Band minimum with Rashba spin–orbit coupling, in a hexagonal lattice with plane group p6

A spin-½ particle in the infinite plane has H = p² + 0.8 p₁σy − 0.8 p₂σx + V, where p₁ and p₂ are the components of −i∇ along ∇x and across it (on the side of ∇y), and

V = 1.5 C₁ − C₂
C₁ = cos(3x − 2y) + cos(2x + y) + cos(x − 3y)
C₂ = cos 3x + cos 3y + cos(3x − 3y)

The coordinates are the phases bᵢ·r of the cell's reciprocal basis, so ∇² = ∂x² + ∂x∂y + ∂y², with energies in units of ħ²b₁²/2m. Reciprocal vectors G = (h, j) have integer entries, and |G|² = h² + hj + j². Bound its least energy E₁ over all Bloch vectors.

Bounds are rounded outwards (lower ones down, upper ones up), and squared distances are rounded up. Percentages come from the printed numbers.

Term by term V ≥ −(1.5×3 + 1×3) = −7.5, and subdividing the cell proves V ≥ v = −5.26. First bound E₀, the least energy of p² + V, whose eigenfunction is positive and so fully symmetric.

function | t = p² | mean square
f₁ = 1 | 0 | 1
f₂ = cos x + cos y + cos(x − y) | 1 | 3/2
f₃ = cos 2x + cos 2y + cos(2x − 2y) | 4 | 3/2
f₄ = cos(3x − 2y) + cos(2x + y) + cos(x − 3y) | 7 | 3/2
f₅ = cos 3x + cos 3y + cos(3x − 3y) | 9 | 3/2
f₆ = cos(4x − 3y) + cos(3x + y) + cos(x − 4y) | 13 | 3/2
f₇ = cos(5x − 2y) + cos(3x − 5y) + cos(2x + 3y) | 19 | 3/2
f₈ = cos(5x − y) + cos(4x − 5y) + cos(x + 4y) | 21 | 3/2
f₉ = cos(6x − 2y) + cos(4x − 6y) + cos(2x + 4y) | 28 | 3/2
f₁₀ = cos(6x − 4y) + cos(4x + 2y) + cos(2x − 6y) | 28 | 3/2
f₁₁ = cos(6x − 5y) + cos(5x + y) + cos(x − 6y) | 31 | 3/2

C₁f₁ = f₄
C₂f₁ = f₅
Vf₁ = 1.5 f₄ − f₅
C₁f₄ = (3/2) f₁ + f₄ + f₈ + (1/2) f₁₀
C₂f₄ = (1/2) f₂ + (1/2) f₃ + (1/2) f₆ + (1/2) f₇ + (1/2) f₉ + (1/2) f₁₁
Vf₄ = 2.25 f₁ − 0.5 f₂ − 0.5 f₃ + 1.5 f₄ − 0.5 f₆ − 0.5 f₇ + 1.5 f₈ − 0.5 f₉ + 0.75 f₁₀ − 0.5 f₁₁

Orthogonal to f₁ and f₄, p² + V ≥ t + v ≥ 1 − 5.26 = −4.26. So E = −4.282 is a lower bound if the Schur complement of p² + V − E on f₁ and f₄ is nonnegative. Each other function lowers that by at most the product of its couplings over t + v − E, which leaves [[a, b], [b, c]], with
a = 4.282 − 1.5/8.022 ≥ 4.095
c = 19.173 − 0.375/0.022 − 0.375/3.022 − 0.375/12.022 − 0.375/18.022 − 3.375/20.022 − 1.21875/27.022 − 0.375/30.022 ≥ 1.7252
b = 2.25
As a > 0 and ac ≥ b², E₀ ≥ −4.282. From above, f₁ + u f₄ has energy (4.5 u + 12.75 u²)/(1 + 1.5 u²), and u = −0.17 gives E₀ ≤ −0.380. More functions give −0.6129 ≤ E₀ ≤ −0.6128.

Without V the least energy is min [p² − 0.8 |p|] = −0.16, so E₁ ≥ −5.420. Multiplying the minimizing spinor plane wave by that eigenfunction gives E₁ ≤ E₀ − 0.16 ≤ −0.772. Completing squares, H = (p₁ + 0.4σy)² + (p₂ − 0.4σx)² − 0.32 + V. A gauge field, even a matrix one, can't bring the kinetic energy below that of the spinor's modulus, so this diamagnetic inequality gives E₁ ≥ E₀ − 0.32 ≥ −0.933. Or give a share s of p² to the spin terms and the rest to V, and add the two parts' least energies. These rows include the best of s = 0.1, 0.2, …, 0.9:

s | spin part ≥ | lattice part ≥ | E₁ ≥
0.1 | −1.600 | −0.684 | −2.284
0.3 | −0.534 | −0.897 | −1.431
0.5 | −0.320 | −1.306 | −1.626

V's symmetries, with the spin turned to match, and time reversal leave 1/6 of the zone, a triangle with corners Γ = (0, 0), K′ = (2/3, −1/3) and K = (1/3, 1/3). Keep 374 spinor waves, and use H ≥ p² − 0.8 |p| − 5.26 on the rest, with |p| ≥ |G| − max |k|, in a Schur complement at energy 0.4, to get a lower matrix. Cut the domain into cells, and let μ be the lower matrix's least eigenvalue at k, which is at most the lowest band there. For any point c, μ − |k − c|² is concave in k, so its least value at the corners bounds the whole cell. With rounded entries, eight triangles give E₁ ≥ −0.841:

corners | μ there | c | squared distance to c | least difference
Γ, (1/3, −1/6), (1/6, 1/6) | −0.707, −0.805, −0.805 | (0.25, 0) | 0.063, 0.021, 0.021 | −0.826
(1/6, 1/6), (1/3, −1/6), (1/3, 1/12) | −0.805, −0.805, −0.815 | (0.29, 0) | 0.023, 0.023, 0.013 | −0.828
(1/6, 1/6), (1/3, 1/12), K | −0.805, −0.815, −0.828 | (0.29, 0.26) | 0.036, 0.026, 0.011 | −0.841
(1/3, −1/6), (1/2, −1/4), (1/2, 0) | −0.805, −0.823, −0.807 | (0.49, −0.15) | 0.028, 0.010, 0.025 | −0.833
(1/3, −1/6), (1/2, 0), (1/3, 1/12) | −0.805, −0.807, −0.815 | (0.38, −0.05) | 0.022, 0.023, 0.014 | −0.830
(1/3, 1/12), (5/12, 1/6), K | −0.815, −0.823, −0.828 | (0.33, 0.23) | 0.022, 0.007, 0.012 | −0.840
(1/3, 1/12), (1/2, 0), (5/12, 1/6) | −0.815, −0.807, −0.823 | (0.39, 0.14) | 0.010, 0.017, 0.003 | −0.826
(1/2, −1/4), K′, (1/2, 0) | −0.823, −0.828, −0.807 | (0.6, −0.21) | 0.016, 0.012, 0.034 | −0.841

Ritz's value at K′ gives E₁ ≤ −0.827162. The slack is the distance to the best upper bound, as a share of E₀ − E₁ ≈ 0.214. Now bisect the worst cell repeatedly, each half keeping its parent's bound if that is better. Here the corner values and distances aren't rounded.

method | E₁ ≥ | slack | time
diamagnetic | −0.933 | 49% | –
sharing, s = 0.3 | −1.431 | 282% | –
one triangle | −0.913 | 40% | 0.2 s
eight triangles | −0.840 | 6.0% | 2.6 s
30 triangles | −0.82765 | 0.23% | 11 s
120 triangles | −0.827207 | 0.021% | 40 s

So −0.827207 ≤ E₁ ≤ −0.827162. At Γ the band is at least −0.707, so the minimum isn't there. The spin terms gain between 1.33 and 1.35 times what they do without V. At other couplings:

spin–orbit terms times | E₀ − E₁ | without V | a near-best k
0.5 | [0.048, 0.049] | 0.040 | (0.23, −0.08)
1 | [0.214, 0.215] | 0.160 | (0.67, −0.33)
1.5 | [0.481, 0.482] | 0.360 | (0.33, 0.33)